Covering a molecule with small reduced density matrices: 8 electrons in 8 orbitals of germene with its H3–C–Ge–H5 dihedral at 85°

Germene (CH₄Ge, SMILES C=[GeH2]), turned about its C–Ge bond so that the dihedral H3–C–Ge–H5 is 85° (from 32°). Bond lengths in Å: C–Ge 1.80; C–H3 1.08; Ge–H6 1.50. We keep 8 electrons in 8 localized RHF/def2-SVP orbitals, and freeze the other 34. Filled in the mean field: 1 = σ(C–Ge), 2 = σ(C–H3), 3 = σ(Ge–H6), 4 = π(C–Ge). Empty: 5 = π*(C–Ge), 6 = σ*(Ge–H6), 7 = σ*(C–Ge), 8 = σ*(C–H3).

H = Σ h_pq E_pq + ½ Σ (pq|rs)(E_pq E_rs − δ_qr E_ps), where E_pq = a_p†a_q + b_p†b_q, and a and b annihilate up and down electrons. Our bounds are for this finite model, defined by these rounded integrals, with h_pq = h_qp, (pq|rs) = (qp|rs) = (rs|pq) and all others zero. Repulsion integrals under 15 were replaced by their mean field. All energies are in millihartree.
h11 = −3323, h22 = −3157, h33 = −2464, h44 = −2621, h55 = −2395, h66 = −1913, h77 = −2404, h88 = −2286, h12 = −144, h13 = −67, h14 = 31, h15 = 44, h16 = −53, h17 = −294, h18 = −54, h23 = 24, h24 = 10, h25 = 28, h26 = −38, h27 = −70, h28 = −329, h34 = 45, h36 = −94, h37 = 164, h45 = −323, h46 = −6, h47 = −20, h56 = 39, h57 = 151, h58 = −60, h67 = 107, h68 = 29, h78 = −58
(11|11) = 598, (11|22) = 387, (11|33) = 261, (11|44) = 413, (11|55) = 379, (11|66) = 294, (11|77) = 487, (11|88) = 395, (22|22) = 690, (22|33) = 170, (22|44) = 363, (22|55) = 327, (22|66) = 201, (22|77) = 356, (22|88) = 636, (33|33) = 573, (33|44) = 234, (33|55) = 272, (33|66) = 474, (33|77) = 289, (33|88) = 170, (44|44) = 376, (44|55) = 348, (44|66) = 254, (44|77) = 368, (44|88) = 360, (55|55) = 355, (55|66) = 283, (55|77) = 360, (55|88) = 326, (66|66) = 441, (66|77) = 302, (66|88) = 199, (77|77) = 445, (77|88) = 365, (88|88) = 640
(12|12) = 16, (14|14) = 53, (15|15) = 22, (17|17) = 102, (18|18) = 19, (24|24) = 21, (25|25) = 19, (27|27) = 16, (28|28) = 151, (35|35) = 15, (36|36) = 107, (37|37) = 20, (45|45) = 103, (47|47) = 22, (48|48) = 15, (56|56) = 15, (57|57) = 30, (67|67) = 23, (78|78) = 17
(11|15) = −19, (11|17) = 79, (11|27) = 19, (11|28) = 87, (11|36) = 40, (11|37) = −41, (11|45) = 65, (11|47) = 19, (11|57) = −21, (22|12) = 27, (22|17) = 97, (22|18) = 27, (22|25) = −28, (22|26) = 38, (22|36) = 21, (22|37) = −27, (22|45) = 122, (22|46) = 26, (22|57) = −42, (33|14) = −15, (33|16) = 26, (33|17) = −40, (33|27) = 16, (33|28) = 19, (33|36) = −83, (33|37) = 21, (33|45) = −50, (33|46) = −23, (33|67) = −41, (44|17) = 50, (44|28) = 65, (44|36) = 28, (44|37) = −25, (44|45) = 66, (44|57) = −18, (55|17) = 31, (55|28) = 62, (55|36) = 32, (55|37) = −18, (55|45) = 29, (66|17) = −33, (66|27) = 15, (66|28) = 23, (66|36) = −63, (66|45) = −40, (66|46) = −15, (66|67) = −23, (77|15) = −17, (77|17) = 66, (77|28) = 82, (77|36) = 32, (77|37) = −30, (77|45) = 49, (77|57) = −17, (88|12) = 19, (88|17) = 105, (88|18) = 20, (88|25) = −25, (88|26) = 33, (88|36) = 20, (88|37) = −28, (88|45) = 122, (88|46) = 25, (88|57) = −38
(12|18) = 15, (14|17) = 18, (14|45) = 25, (14|57) = 26, (15|47) = 16, (17|28) = 41, (17|45) = 72, (17|57) = −18, (18|78) = 15, (24|25) = 17, (28|45) = 41, (36|37) = −20, (36|67) = 16, (45|46) = 17, (45|57) = −15

We want to raise a lower bound on the energy E of the lowest singlet by treating small clusters of orbitals exactly. Which clusters should they be, and how much does it matter that they agree where they overlap? The variational 2-RDM (two-electron reduced density matrix) lower bound, or bootstrap, is a semidefinite program. Its unknowns are the one- and two-body moments (expectation values), and it minimizes ⟨H⟩ under conditions that the true state meets. The moments that it finds, the minimizer, need not be those of any state. They can be taken real, and averaged over spin rotations. We start with the sum rules ⟨N⟩ = 8, ⟨E_pq N⟩ = 8⟨E_pq⟩ and ⟨S²⟩ = 0, and with ⟨O†O⟩ ≥ 0 for every O that removes two electrons (the P condition), adds two (Q) or moves one (G). At each step we try several further conditions, and keep the cheapest that gains at least three quarters as much as the best.

For orbital 1, say, α1 = a1†a1, β1 = b1†b1, α1′ = 1 − α1, n1 = E11, m1 = 2 − n1, q1 = n1 − 1, S1 is its spin, and z1, s1 and d1 project on zero, single and double occupation. A configuration lists the number of electrons in each orbital. The upper bound comes from a trial state, here the lowest singlet eigenvector, at −13837.456. Its main configurations, with their weights rounded down, are 22220000 89.6%, 22202000 6.4%, 12211010 0.86%, 20220002 0.64%, 22020200 0.63%, 02220020 0.34%. Numbers are computed in floating point unless they are called proved. Proved bounds are rounded outwards. Unproved energies and gains can be off by 1 in their last digit, as we round them so that they add up. Working uses the printed numbers, an expectation value given without working uses the unrounded moments, and a 0 may be a small number rounded.

Step 1. P, Q and G give −13843.387, which leaves a gap of 5.931. We show a few of the moments, rounded, in units of 10⁻⁴. We mostly pick ones that differ a lot from the trial state's, or that a test below depends on.
moment | meaning | trial state | minimizer
d7 | σ*(C–Ge) doubly occupied | 47 | 73
m1m3 | holes in σ(C–Ge) times holes in σ(Ge–H6) | 4 | 195
m3m4 | holes in σ(Ge–H6) times holes in π(C–Ge) | 39 | 351
m3n5 | holes in σ(Ge–H6) times electrons in π*(C–Ge) | 57 | 403
S5·S7 | spin correlation of π*(C–Ge) and σ*(C–Ge) | −49 | −59
E71² | a pair from σ(C–Ge) to σ*(C–Ge) | −1252 | −1456
E71E54 | electrons from σ(C–Ge) to σ*(C–Ge) and from π(C–Ge) to π*(C–Ge) | −1551 | −1700
Against the trial state, the minimizer changes the terms of H that move no electrons by +9.21. Among the others, it saves most on moving two electrons from σ(C–Ge) and π(C–Ge) to π*(C–Ge) and σ*(C–Ge) (−2.37), then a pair from σ(C–Ge) to σ*(C–Ge) (−2.08), then a pair from σ(Ge–H6) to σ*(Ge–H6) (−1.46).
With K = n5 + n6 + n7 + n8 electrons excited, ⟨K(K − 1)⟩/⟨K⟩ would be 1 for double excitations alone. It is 1.07 in the trial state and 1.85 in the minimizer, whose excitations come in larger bunches.

Erdahl's T1 condition is ⟨O†O + OO†⟩ ≥ 0 for any sum O of products of three annihilators. The three-body terms cancel. T2 is like T1, but for products of a creator followed by two annihilators. The negative eigenvalues of the whole T1 matrix, over spin orbitals, add up to −3345 in those units, with most weight on products of the orbitals 357 (6%), 246 (4%), 358 (4%) and 356 (4%). Those of T2 add up to −16289, led by 4†35 (2%), 5†46 (2%), 5†45 (2%) and 4†37 (1%).

To find the numbered tests, we scan thousands of simple inequalities at the minimizer, and pick a few that it breaks, favouring short ones with a large estimated gain.

(1) The spin of σ*(C–Ge) can't pair fully with σ(C–Ge) and π*(C–Ge) at once. They have spin j ≤ 1, and its product with a spin ½ is at least −(j + 1)/2. So S7·(S1 + S5) ≥ −s7.
⟨s7 + S1·S7 + S5·S7⟩ = 103 + (−58) + (−59) = −14, which is impossible. The trial state gives 21.3.

T2′ extends T2 by letting each of its two squares add its own single annihilators, on any of the same orbitals, to O.
(2) This tests the amplitude for moving an electron from σ(C–Ge) to π*(C–Ge) with the T2′ operators u = E15a3 and v = q7a3, writing (u,v) for ⟨u†v + vu†⟩.
(u,u) = ⟨m3 − ½ m1m3 + ½ m1n5 − ½ m3n5 − 2 S1·S5⟩ = 226 − ½(195) + ½(211) − ½(403) − 2(32) = −31.5, which is already impossible
(v,v) = ⟨1 − n7 + 2 d7⟩ = 10000 − 250 + 2(73) = 9896
(u,v) = ⟨−E51 + E51n7⟩ = −(−449) + 9 = 458
For O = 19u − v, (O,O) = 361(−31.5) + 9896 − 38(458) = −18879.5, which is impossible. The trial state gives 61726.

We can ask that a few orbitals have a positive reduced density matrix, with only the electron numbers and spins that the other orbitals can complete. Its higher moments are new unknowns, shared with any other condition on those orbitals.
A condition's cost is its number of Lagrange multipliers: one for an equation or inequality, and r(r + 1)/2 for each spin block with r rows, which makes 6304 for P, Q and G. Its least eigenvalue is that of its matrix at the current minimizer, in the moments' units, with a row for each distinct product of operators. Its gain is the rise in the bound when we add it and solve again. A density matrix has a row for each allowed state. Higher moments are chosen to make the least eigenvalue as large as possible, even where kept conditions share them.
We rank the small sets of orbitals by an estimate of their gain, and try the leading ones and a few others. Once we have kept two sets of four orbitals, we rank only sets of three, and try a set of four only if a test points to it or it was a runner-up in the last step.
condition | cost | least eigenvalue | gain
density matrix of {1,2,3} | 105 | −0.69 | 0.005
density matrix of {1,5,7} | 105 | −2.4 | 0.259
density matrix of {2,5,8} | 105 | −2.1 | 0.302
density matrix of {4,5,6} | 105 | −4.9 | 0.210
density matrix of {1,2,5,8} | 945 | −0.68 | 0.932
density matrix of {1,3,5,7} | 945 | −0.77 | 0.627
density matrix of {1,4,5,7} | 945 | −0.84 | 0.872
We keep the density matrix of {1,2,5,8}, and the gap falls to 4.999.

Braces limit O to some orbitals. Doublet or quartet limits O to that spin. An independent density matrix keeps its higher moments to itself, which matters only if it has two or more orbitals in common with another. Occupation probabilities are only the diagonal of a density matrix: each pattern of up and down electrons on the orbitals gets a nonnegative probability. Three-positivity is ⟨O†O⟩ ≥ 0 for every O with terms of degree one and three, with the three-body moments as new unknowns.
How much of that density matrix was needed? Each of these follows from it, and is tried in its place.
condition | cost | least eigenvalue | gain | part of its gain
occupation probabilities of {1,2,5,8} | 136 | −0.03 | 0.001 | under 1%
T1 on {1,2,5,8} | 220 | −19 | 0.553 | 59%
quartet T2 on {1,2,5,8} | 300 | −25 | 0.179 | 19%
density matrices of {1,2,5}, {1,2,8}, {1,5,8} and {2,5,8} | 420 | −2.1 | 0.520 | 56%
independent density matrices of {1,2,5}, {1,2,8}, {1,5,8} and {2,5,8} | 420 | – | 0.482 | 52%
T2′ on {1,2,5,8} | 2928 | −34 | 0.670 | 72%
T1 on {1,2,5,8} plus T2′ on {1,2,5,8} | 3148 | – | 0.702 | 75%
three-positivity on {1,2,5,8} | 5732 | −22 | 0.837 | 90%

Step 2.
moment | meaning | trial state | minimizer
z1 | σ(C–Ge) empty | 43 | 62
m1n7 | holes in σ(C–Ge) times electrons in σ*(C–Ge) | 269 | 357
m3m4 | holes in σ(Ge–H6) times holes in π(C–Ge) | 39 | 348
m3n5 | holes in σ(Ge–H6) times electrons in π*(C–Ge) | 57 | 402
E71E54 | electrons from σ(C–Ge) to σ*(C–Ge) and from π(C–Ge) to π*(C–Ge) | −1551 | −1684
⟨K(K − 1)⟩/⟨K⟩ is 1.75, against 1.07 in the trial state.

(3) An odd number of electrons in σ(C–Ge), π(C–Ge) and σ*(C–Ge) leaves a net spin. With Y = m1 + m4 − n7 − 1 and T = S1 + S4 + S7, Y + 2Tz is odd, so its square is at least 1, and averaging over rotations gives 3Y² + 4T² ≥ 3.
⟨Y²⟩ = ⟨1 − m1 − m4 + 3 n7 + 2 z1 + 2 z4 + 2 d7 + 2 m1m4 − 2 m1n7 − 2 m4n7⟩ = 10000 − 244 − 1594 + 3(250) + 2(62) + 2(724) + 2(72) + 2(166) − 2(357) − 2(226) = 9794
⟨T²⟩ = ⟨¾ s1 + ¾ s4 + ¾ s7 + 2 S1·S4 + 2 S1·S7 + 2 S4·S7⟩ = ¾(120) + ¾(145) + ¾(106) + 2(−52) + 2(−57) + 2(30) ≈ 120
⟨3Y² + 4T² − 3⟩ = 3(9794) + 4(120) − 30000 = −138, which is impossible. The trial state gives 172.

(4) This tests the amplitude for moving an electron from π(C–Ge) to σ*(C–Ge) with the T2 operators u = b1†a1a4, v = b1†a1a7 and w = b5†a1a7.
(u,u) = ⟨α1β1′α4 + α1′β1α4′⟩ = ⟨½ m1 − z1 + ⅔ S1·S4⟩ = ½(244) − 62 + ⅔(−52) ≈ 25.3
(v,v) = ⟨α1β1′α7 + α1′β1α7′⟩ = ⟨½ m1 − z1 + ⅔ S1·S7⟩ = ½(244) − 62 + ⅔(−57) = 22
(w,w) = ⟨α1β5′α7 + α1′β5α7′⟩ = ⟨½ n7 + ¼ m1n5 − ¼ m1n7 − ¼ n5n7 + ⅓ S1·S5 + ⅓ S1·S7 + ⅓ S5·S7⟩ = ½(250) + ¼(196) − ¼(357) − ¼(219) + ⅓(18) + ⅓(−57) + ⅓(−54) = −1, which is already impossible
(u,v) = ⟨−a7†a4α1′ + a7†a4β1′⟩ = ⟨⅙ E74m1 − ⅓ E71E14⟩ = ⅙(9) − ⅓(−57) = 20.5
(u,w) = ⟨−a7†b1†b5a4⟩ = ⟨−⅙ E14E75 − ⅓ E74E15⟩ = −⅙(−79) − ⅓(−1) = 13.5
(v,w) = ⟨b5†b1α1′ − b5†b1α7⟩ = ⟨½ E51m1 − ⅓ E51n7 − ⅙ E71E57⟩ = ½(4) − ⅓(6) − ⅙(47) ≈ −7.8
For O = u − v − w, (O,O) = 25.3 + 22 + (−1) − 2(20.5) − 2(13.5) + 2(−7.8) ≈ −37, which is impossible. The trial state gives 21.3.

condition | cost | least eigenvalue | gain if independent | gain
density matrix of {1,4,7} | 105 | −1.8 | – | 0.137
density matrix of {1,5,7} | 105 | −1.2 | 0.155 | 0.158
density matrix of {3,4,7} | 105 | −3.0 | – | 0.205
density matrix of {3,5,6} | 105 | −2.6 | – | 0.385
density matrix of {4,5,6} | 105 | −5.0 | – | 0.233
density matrix of {1,4,5,7} | 945 | −0.82 | 0.715 | 0.717
density matrix of {3,4,6,7} | 945 | −1.7 | – | 0.998
We keep the density matrix of {3,4,6,7}, and the gap falls to 4.001.

Step 3.
moment | meaning | trial state | minimizer
m1m4 | holes in σ(C–Ge) times holes in π(C–Ge) | 119 | 169
m1n7 | holes in σ(C–Ge) times electrons in σ*(C–Ge) | 269 | 341
m2m3 | holes in σ(C–H3) times holes in σ(Ge–H6) | 3 | 180
m2n6 | holes in σ(C–H3) times electrons in σ*(Ge–H6) | 3 | 181
E71E54 | electrons from σ(C–Ge) to σ*(C–Ge) and from π(C–Ge) to π*(C–Ge) | −1551 | −1673
⟨K(K − 1)⟩/⟨K⟩ is 1.43, against 1.07 in the trial state.

The negative eigenvalues of T1 add up to −1753, led by 345 (6%), 157 (5%), 268 (5%) and 346 (5%). Those of T2 add up to −7527, led by 5†45 (2%), 4†45 (2%), 6†45 (2%) and 4†17 (2%).

(5) This tests the amplitude for moving two electrons from π(C–Ge) and π*(C–Ge) to σ(C–Ge) and σ*(C–Ge) with the T2 operators u = b4†a1a7, v = b1†a1a5 and w = b5†a4a7.
(u,u) = ⟨α1β4′α7 + α1′β4α7′⟩ = ⟨½ m1 − ¼ m1m4 − ¼ m1n7 + ¼ m4n7 + ⅓ S1·S4 + ⅓ S1·S7 + ⅓ S4·S7⟩ = ½(235) − ¼(169) − ¼(341) + ¼(194) + ⅓(−44) + ⅓(−58) + ⅓(18) = 10.5
(v,v) = ⟨α1β1′α5 + α1′β1α5′⟩ = ⟨½ m1 − z1 + ⅔ S1·S5⟩ = ½(235) − 61 + ⅔(16) ≈ 67
(w,w) = ⟨α4β5′α7 + α4′β5α7′⟩ = ⟨½ n7 + ¼ m4n5 − ¼ m4n7 − ¼ n5n7 + ⅓ S4·S5 + ⅓ S4·S7 + ⅓ S5·S7⟩ = ½(248) + ¼(2964) − ¼(194) − ¼(185) + ⅓(−66) + ⅓(18) + ⅓(−41) ≈ 741
(u,v) = ⟨−a7†b1†b4a5⟩ = ⟨−⅓ E14E75 − ⅙ E74E15⟩ = −⅓(−85) − ⅙(−10) = 30
(u,w) = ⟨−a1†b5†b4a4⟩ = ⟨−½ E14E54⟩ = −½(−123) = 61.5
(v,w) = 0
For O = 11u − 4v − w, (O,O) = 121(10.5) + 16(67) + 741 − 88(30) − 22(61.5) + 8(0) = −909.5, which is impossible. The trial state gives 646.

condition | cost | least eigenvalue | gain if independent | gain
density matrix of {2,4,5} | 105 | −2.0 | 0.062 | 0.063
density matrix of {2,6,8} | 105 | −1.4 | 0.104 | 0.111
density matrix of {3,5,6} | 105 | −0.72 | 0.111 | 0.144
density matrix of {4,5,6} | 105 | −1.7 | 0.070 | 0.084
density matrix of {1,4,5,7} | 945 | −0.75 | 0.580 | 0.611
We keep the density matrix of {1,4,5,7}, and the gap falls to 3.390.

In one more step we solve with 6 conditions, but the one that we would keep narrows the gap by only 5%. We stop without it.

These three additions cost 2835. Leaving out each addition in turn would lose 0.777, 0.892 and 0.611. For comparison, P, Q and G would leave 1.862 with all of T1 at a cost of 15792, or 0.170 with all of T2′ at a cost of 164856.

For the conditions that we kept, the Lagrange multipliers write H as a constant plus terms with nonnegative expectation values (a sum-of-squares certificate, too long to print). Rounding them and the trial state, checking in exact arithmetic and rounding the result outwards proves −13840.847 ≤ E ≤ −13837.456.
Evaluating the certificate in the trial state shows where the remaining gap is, rounded so as to add up: 0.243 in P, 0.280 in Q, 2.256 in G, 0.142 in the density matrix of {1,2,5,8}, 0.246 in the density matrix of {3,4,6,7} and 0.223 in the density matrix of {1,4,5,7}.